Casimir inequalities for the spin-3/2 Heisenberg J₁–J₂–J₃ chain

Each site n ∈ ℤ has a spin Sₙ of length 3/2 (ħ = 1), and

H = Σₙ [Sₙ·Sₙ₊₁ + Sₙ·Sₙ₊₂ + Sₙ·Sₙ₊₃].

Bound the ground-state energy per site, e, in exact rationals by adding angular momenta.

Bounds and percentage ranges are rounded outwards (lower ends down, upper ends up), but a fraction's decimal after ≈ is rounded to the nearest. The gap and percentages come from the printed bounds.

Averaged over n, let x = ⟨Sₙ·Sₙ₊₁⟩, y = ⟨Sₙ·Sₙ₊₂⟩ and z = ⟨Sₙ·Sₙ₊₃⟩, so that e = x + y + z. A block here is two groups of spins, with one coupling inside each and one between them. The pairs in a group of total length A add up to [A(A + 1) − Σs(s + 1)]/2, and groups of lengths A ≥ B have a scalar product in [−B(A + 1), AB]. A block's lowest level is a linear inequality on the means, and a linear program combines these.

Single bonds give x ≥ −15/4, y ≥ −15/4 and z ≥ −15/4, so e ≥ −15/4 − 15/4 − 15/4 = −45/4 = −11.25.

Blocks of three spins:
- (S₁ + S₂ + S₄)² ≥ 3/4 (spin ½ or more) puts its three pairs' sum at or above (3/4 − 3×15/4)/2, so x + y + z ≥ −21/4 (the last optimum had −45/4).
Then e = (x + y + z) ≥ −21/4 = −5.25. An optimal point is x = −9/4, y = −3/4, z = −9/4.

Blocks of four spins:
- Of the 16 choices of length for S₁ + S₄ and S₂ + S₃, 3 (S₁ + S₄)·(S₂ + S₃) + 6 S₁·S₄ + S₂·S₃ is least at (0, 0), (1, 2), (1, 3) and (2, 3), the first giving 0 − 45/2 − 15/4 = −105/4, so 7x + 6y + 6z ≥ −105/4 (was −135/4).
- With S₃ + S₄ of length 0, 1, 2 or 3, 3 (S₁ + S₆)·(S₃ + S₄) + 4 S₃·S₄ is at least 0 − 15 = −15, −12 − 11 = −23, −24 − 3 = −27 or −36 + 9 = −27, so 2x + 3y + 3z ≥ −27/2.
Then e = (1/9)(7x + 6y + 6z) + (1/9)(2x + 3y + 3z) ≥ −35/12 − 3/2 = −53/12 ≈ −4.4167. An optimal point is x = 1/4, y = −35/12, z = −7/4. Such blocks of five or six gain nothing in x, y and z alone.

Bring in the uncoupled p = ⟨Sₙ·Sₙ₊₄⟩, which must cancel in the end:
- With S₂ + S₃ + S₄ + S₅ of length 0, 1, 2, 3, 4, 5 or 6, (S₁ + S₆)·(S₂ + S₃ + S₄ + S₅) + 2 (S₂·S₃ + S₂·S₄ + S₂·S₅ + S₃·S₄ + S₃·S₅ + S₄·S₅) is at least −15, −17, −17, −15, −10, −3 or 6, so 4x + 3y + 2z + p ≥ −17/2.
- With S₂ + S₅ of length 0, 1, 2 or 3, −4 S₁·(S₂ + S₅) + 3 S₂·S₅ is at least 0 − 45/4 = −45/4, −6 − 33/4 = −57/4, −12 − 9/4 = −57/4 or −18 + 27/4 = −45/4, so −4x + 3z − 4p ≥ −57/4.
- With S₂ + S₅ of length 0, 1, 2 or 3, −2 S₁·(S₂ + S₅) + 3 S₂·S₅ is at least 0 − 45/4 = −45/4, −3 − 33/4 = −45/4, −6 − 9/4 = −33/4 or −9 + 27/4 = −9/4, so −2x + 3z − 2p ≥ −45/4.
Then e = (1/3)(4x + 3y + 2z + p) + (1/18)(−4x + 3z − 4p) + (1/18)(−2x + 3z − 2p) ≥ −17/6 − 19/24 − 5/8 = −17/4 = −4.25. An optimal point is x = 3/4, y = −9/4, z = −11/4, p = 3/4.

Bring in the uncoupled q = ⟨Sₙ·Sₙ₊₅⟩ and r = ⟨Sₙ·Sₙ₊₆⟩, which must cancel in the end:
- With S₁ + S₂ + S₅ + S₇ of length 0, 1, 2, 3, 4, 5 or 6, 8 S₄·(S₁ + S₂ + S₅ + S₇) + 3 (S₁·S₂ + S₁·S₅ + S₁·S₇ + S₂·S₅ + S₂·S₇ + S₅·S₇) is at least −45/2, −79/2, −99/2, −105/2, −105/2, −99/2 or −87/2, so 11x + 11y + 19z + 3p + 3q + 3r ≥ −105/2.
- With S₁ + S₂ + S₃ + S₆ + S₇ of length ½, 3/2, 5/2, 7/2, 9/2, 11/2, 13/2 or 15/2, 3 S₄·(S₁ + S₂ + S₃ + S₆ + S₇) + S₁·S₂ + S₁·S₃ + S₁·S₆ + S₁·S₇ + S₂·S₃ + S₂·S₆ + S₂·S₇ + S₃·S₆ + S₃·S₇ + S₆·S₇ is at least −51/4, −75/4, −83/4, −87/4, −87/4, −83/4, −75/4 or −63/4, so 6x + 7y + 7z + 2p + 2q + r ≥ −87/4.
- With S₁ + S₂ + S₃ + S₆ + S₇ of length ½, 3/2, 5/2, 7/2, 9/2, 11/2, 13/2 or 15/2, 11 S₄·(S₁ + S₂ + S₃ + S₆ + S₇) + 3 (S₁·S₂ + S₁·S₃ + S₁·S₆ + S₁·S₇ + S₂·S₃ + S₂·S₆ + S₂·S₇ + S₃·S₆ + S₃·S₇ + S₆·S₇) is at least −163/4, −255/4, −291/4, −315/4, −327/4, −327/4, −315/4 or −291/4, so 20x + 25y + 25z + 6p + 6q + 3r ≥ −327/4.
- With S₁ + S₂ + S₃ of length ½, 3/2, 5/2, 7/2 or 9/2, −5 S₇·(S₁ + S₂ + S₃) + 3 (S₁·S₂ + S₁·S₃ + S₂·S₃) is at least −39/2, −45/2, −45/2, −39/2 or −27/2, so 6x + 3y − 5p − 5q − 5r ≥ −45/2.
- With S₁ + S₂ of length 0, 1, 2 or 3, −2 S₆·(S₁ + S₂) + S₁·S₂ is at least 0 − 15/4 = −15/4, −3 − 11/4 = −23/4, −6 − 3/4 = −27/4 or −9 + 9/4 = −27/4, so x − 2p − 2q ≥ −27/4.
Then e = (1/97)(11x + 11y + 19z + 3p + 3q + 3r) + (73/1164)(6x + 7y + 7z + 2p + 2q + r) + (17/1164)(20x + 25y + 25z + 6p + 6q + 3r) + (8/291)(6x + 3y − 5p − 5q − 5r) + (31/582)(x − 2p − 2q) ≥ −105/194 − 2117/1552 − 1853/1552 − 60/97 − 279/776 = −791/194 ≈ −4.0773. An optimal point is x = 37/388, y = −186/97, z = −875/388, p = 663/388, q = 665/388, r = 4/97.

All two-group blocks of up to six among seven consecutive spins, with 6 unknowns, stay at −791/194. The uncoupled p, q and r were picked with hindsight, by trying subsets of the means in this program's certificate.

From above, take products of blocks in which two groups at full length are coupled to their least total spin. The projection theorem gives the moments, and a bond between blocks has their product. Periods of 1, 2, 3, 4 and 6 sites were searched.
- Single spins, repeated every two sites: point S₁ up and S₂ down. Then x = −9/4, y = 9/4 and z = −9/4, so e ≤ −9/4 = −2.25.
- Pairs: nothing lower was found.
- Up to four spins, repeated every six sites: couple S₁ + S₅ (spin 3) with S₃ to total spin 3/2, pointing up, so that, for example, ⟨S₁·S₃⟩ = −3, ⟨Sᶻ₁⟩ = 6/5 and ⟨Sᶻ₃⟩ = −9/10; likewise S₄ + S₈ with S₆, pointing down. Then x = (−2×36/25 + 4×27/25)/6 = 6/25, y = (−4×3 + 2×36/25)/6 = −38/25 and z = (−4×36/25 − 2×81/100)/6 = −123/100, so e ≤ −251/100 = −2.51.

Numerically, weighted clusters of 6 spins certify e ≥ −4.033 (0.3 s), and a matrix-product state of bond dimension 32 certifies e ≤ −3.494 (2 s). The gap between the rational bounds −791/194 and −251/100 is 1.57, about 45% of |e| ≈ 3.494. By the numerical bounds, the rational lower bound's own error is 2 to 38% of that gap.

The matrix-product state has x = 0.5673, y = −2.1659, z = −1.8959, p = 0.9136, q = 1.9347 and r = 0.2092 (uncertified). Its excess over −791/194, which includes its own error, is the sum of each inequality's slack times its multiplier:

inequality | slack | multiplier | product
11x + 11y + 19z + 3p + 3q + 3r ≥ −105/2 | 8.0658 | 1/97 | 0.0832
6x + 7y + 7z + 2p + 2q + r ≥ −87/4 | 2.6270 | 73/1164 | 0.1648
20x + 25y + 25z + 6p + 6q + 3r ≥ −327/4 | 9.2684 | 17/1164 | 0.1354
6x + 3y − 5p − 5q − 5r ≥ −45/2 | 4.1186 | 8/291 | 0.1132
x − 2p − 2q ≥ −27/4 | 1.6207 | 31/582 | 0.0863

These products, from the rounded means, add up to 0.5829.

With coupling J on the z bonds, e = x + y + Jz. Keep to coupled pairs. Other blocks then matter too, and give −2x + 3y − 2z ≥ −45/4, 12x + 6y + z ≥ −105/4, 11x + 7y + 3z ≥ −24, y ≥ −3, 13x + 9y + 5z ≥ −30 and z ≥ −3.

J | optimal x, y, z | e ≥
0 to 7/47 | −120/133, −1557/532, 1137/532 | −291/76 + (1137/532)J
7/47 to 3/11 | −51/64, −3, 123/64 | −243/64 + (123/64)J
3/11 to 5/13 | −3/8, −3, 3/8 | −27/8 + (3/8)J
5/13 to 17/21 | 27/58, −3, −105/58 | −147/58 − (105/58)J
17/21 to 1 | 1/4, −119/48, −35/16 | −107/48 − (35/16)J
1 to 4 | 1/4, −5/3, −3 | −17/12 − 3J